Temple's inequality for Rydberg atoms with blockade on a graph of six sites and nine bonds

The bonds ⟨ij⟩ are 1–2, 1–3, 2–3, 2–4, 2–5, 2–6, 3–4, 3–5, 3–6. Each atom is 0 or 1 (excited, at energy δ), and bonded atoms are never both excited. Each allowed flip has amplitude −g. Enclose the lowest eigenvalue E₀ for
  (a) g = 2; δ = 1
  (b) g = 1; δ = 2
  (c) g = 1; δ = 4

Bounds on energies and overlaps are rounded outwards (lower ones down, upper ones up). Percentages come from the rounded numbers as printed.

(a) No off-diagonal element is positive, so by Perron–Frobenius some ground state is nonnegative and has every symmetry. Up to the site permutations (1 4 5 6), (1 4) and (2 3), the amplitudes (with their weights) are ψ₁ on 000000 (1), ψ₂ on 100000 (4), ψ₃ on 010000 (2), ψ₄ on 100100 (6), ψ₅ on 100110 (4), ψ₆ on 100111 (1). The weight w counts the configurations that share an amplitude. H is symmetric for the squared norm Σ wψ², and ⟨H⟩ = Σ wψ(Hψ)/Σ wψ². On the amplitudes, H acts as
  (Hψ)₁ = −8ψ₂ − 4ψ₃
  (Hψ)₂ = −2ψ₁ + ψ₂ − 6ψ₄
  (Hψ)₃ = −2ψ₁ + ψ₃
  (Hψ)₄ = −4ψ₂ + 2ψ₄ − 4ψ₅
  (Hψ)₅ = −6ψ₄ + 3ψ₅ − 2ψ₆
  (Hψ)₆ = −8ψ₅ + 4ψ₆

Delete row and column 2. What is left maps (1, 1, 2, 3, 3) to (−4, −1, −8, −9, −12), so none of its levels is below the smallest entry-by-entry ratio of the second vector to the first (Barta). By interlacing, the second level of these equations is at least β = −4. Then ⟨(H − E₀)(H − β)⟩ ≥ 0 gives E₀ ≥ ⟨H⟩ − σ²/(β − ⟨H⟩), for a state of variance σ² with ⟨H⟩ < β (Temple), while E₀ ≤ ⟨H⟩.

ψ = (4, 3, 1, 2, 2, 1) has Hψ = (−28, −17, −7, −16, −8, −12), and
  ⟨ψ|ψ⟩ = 16 + 36 + 2 + 24 + 16 + 1 = 95
  ⟨ψ|Hψ⟩ = −112 − 204 − 14 − 192 − 64 − 12 = −598
  ⟨Hψ|Hψ⟩ = 784 + 1156 + 98 + 1536 + 256 + 144 = 3974
So ⟨H⟩ = −598/95 ≤ −6.2947 and σ² = 3974/95 − (598/95)² ≈ 2.2079. In terms of the three sums, Temple's bound is (β⟨ψ|Hψ⟩ − ⟨Hψ|Hψ⟩)/(β⟨ψ|ψ⟩ − ⟨ψ|Hψ⟩), so E₀ ≥ [−4·(−598) − 3974]/[−4·95 + 598] = −791/109 ≥ −7.2569.

ψ = (16, 11, 4, 8, 6, 5) has Hψ = (−104, −69, −28, −52, −40, −28), and
  ⟨ψ|ψ⟩ = 256 + 484 + 32 + 384 + 144 + 25 = 1325
  ⟨ψ|Hψ⟩ = −1664 − 3036 − 224 − 2496 − 960 − 140 = −8520
  ⟨Hψ|Hψ⟩ = 10816 + 19044 + 1568 + 16224 + 6400 + 784 = 54836
So ⟨H⟩ = −8520/1325 = −1704/265 ≤ −6.4301 and σ² = 54836/1325 − (8520/1325)² ≈ 0.0383. Then E₀ ≥ [−4·(−8520) − 54836]/[−4·1325 + 8520] = −5189/805 ≥ −6.4460. This state's squared overlap with the ground state is at least (β − ⟨H⟩)/(β − E₀) (Eckart), and so by the lower bound at least 0.993.

Hence −6.4460 ≤ E₀ ≤ −6.4301, a gap of 0.25% of the trial energy's depth below the best unsymmetrized configuration (at 0). Numerically (uncertified) E₀ ≈ −6.4339, so the lower bound has 76% of the slack.

(b) Now
  (Hψ)₁ = −4ψ₂ − 2ψ₃
  (Hψ)₂ = −ψ₁ + 2ψ₂ − 3ψ₄
  (Hψ)₃ = −ψ₁ + 2ψ₃
  (Hψ)₄ = −2ψ₂ + 4ψ₄ − 2ψ₅
  (Hψ)₅ = −3ψ₄ + 6ψ₅ − ψ₆
  (Hψ)₆ = −4ψ₅ + 8ψ₆

Delete row and column 1. What is left maps (4, 1, 3, 2, 1) to (−1, 2, 0, 2, 0), so β = −1/4.

ψ = (4, 1, 1, 0, 0, 0) has Hψ = (−6, −2, −2, −2, 0, 0), and
  ⟨ψ|ψ⟩ = 16 + 4 + 2 = 22
  ⟨ψ|Hψ⟩ = −24 − 8 − 4 = −36
  ⟨Hψ|Hψ⟩ = 36 + 16 + 8 + 24 = 84
So ⟨H⟩ = −36/22 = −18/11 ≤ −1.6363 and σ² = 84/22 − (36/22)² ≈ 1.1405. Then E₀ ≥ [−(1/4)·(−36) − 84]/[−(1/4)·22 + 36] = −150/61 ≥ −2.4591.

ψ = (14, 5, 4, 2, 1, 0) has Hψ = (−28, −10, −6, −4, 0, −4), and
  ⟨ψ|ψ⟩ = 196 + 100 + 32 + 24 + 4 = 356
  ⟨ψ|Hψ⟩ = −392 − 200 − 48 − 48 = −688
  ⟨Hψ|Hψ⟩ = 784 + 400 + 72 + 96 + 16 = 1368
So ⟨H⟩ = −688/356 = −172/89 ≤ −1.9325 and σ² = 1368/356 − (688/356)² ≈ 0.1078. Then E₀ ≥ [−(1/4)·(−688) − 1368]/[−(1/4)·356 + 688] = −1196/599 ≥ −1.9967. This state's squared overlap with the ground state is at least 0.963.

Hence −1.9967 ≤ E₀ ≤ −1.9325, a gap of 3.3% of the trial energy's depth below the best unsymmetrized configuration (at 0). Numerically E₀ ≈ −1.9455, so the lower bound has 80% of the slack.

(c) Now
  (Hψ)₁ = −4ψ₂ − 2ψ₃
  (Hψ)₂ = −ψ₁ + 4ψ₂ − 3ψ₄
  (Hψ)₃ = −ψ₁ + 4ψ₃
  (Hψ)₄ = −2ψ₂ + 8ψ₄ − 2ψ₅
  (Hψ)₅ = −3ψ₄ + 12ψ₅ − ψ₆
  (Hψ)₆ = −4ψ₅ + 16ψ₆

Delete row and column 1. What is left maps (4, 1, 2, 1, 1) to (10, 4, 6, 5, 12), so β = 5/2.

ψ = (4, 1, 1, 0, 0, 0) has Hψ = (−6, 0, 0, −2, 0, 0), and
  ⟨ψ|ψ⟩ = 16 + 4 + 2 = 22
  ⟨ψ|Hψ⟩ = −24
  ⟨Hψ|Hψ⟩ = 36 + 24 = 60
So ⟨H⟩ = −24/22 = −12/11 ≤ −1.0909 and σ² = 60/22 − (24/22)² ≈ 1.5372. Then E₀ ≥ [(5/2)·(−24) − 60]/[(5/2)·22 + 24] = −120/79 ≥ −1.5190.

ψ = (15, 3, 3, 1, 0, 0) has Hψ = (−18, −6, −3, 2, −3, 0), and
  ⟨ψ|ψ⟩ = 225 + 36 + 18 + 6 = 285
  ⟨ψ|Hψ⟩ = −270 − 72 − 18 + 12 = −348
  ⟨Hψ|Hψ⟩ = 324 + 144 + 18 + 24 + 36 = 546
So ⟨H⟩ = −348/285 = −116/95 ≤ −1.2210 and σ² = 546/285 − (348/285)² ≈ 0.4248. Then E₀ ≥ [(5/2)·(−348) − 546]/[(5/2)·285 + 348] = −944/707 ≥ −1.3353. This state's squared overlap with the ground state is at least 0.970.

Hence −1.3353 ≤ E₀ ≤ −1.2210, a gap of 9.4% of the trial energy's depth below the best unsymmetrized configuration (at 0). Numerically E₀ ≈ −1.2553, so the lower bound has 70% of the slack.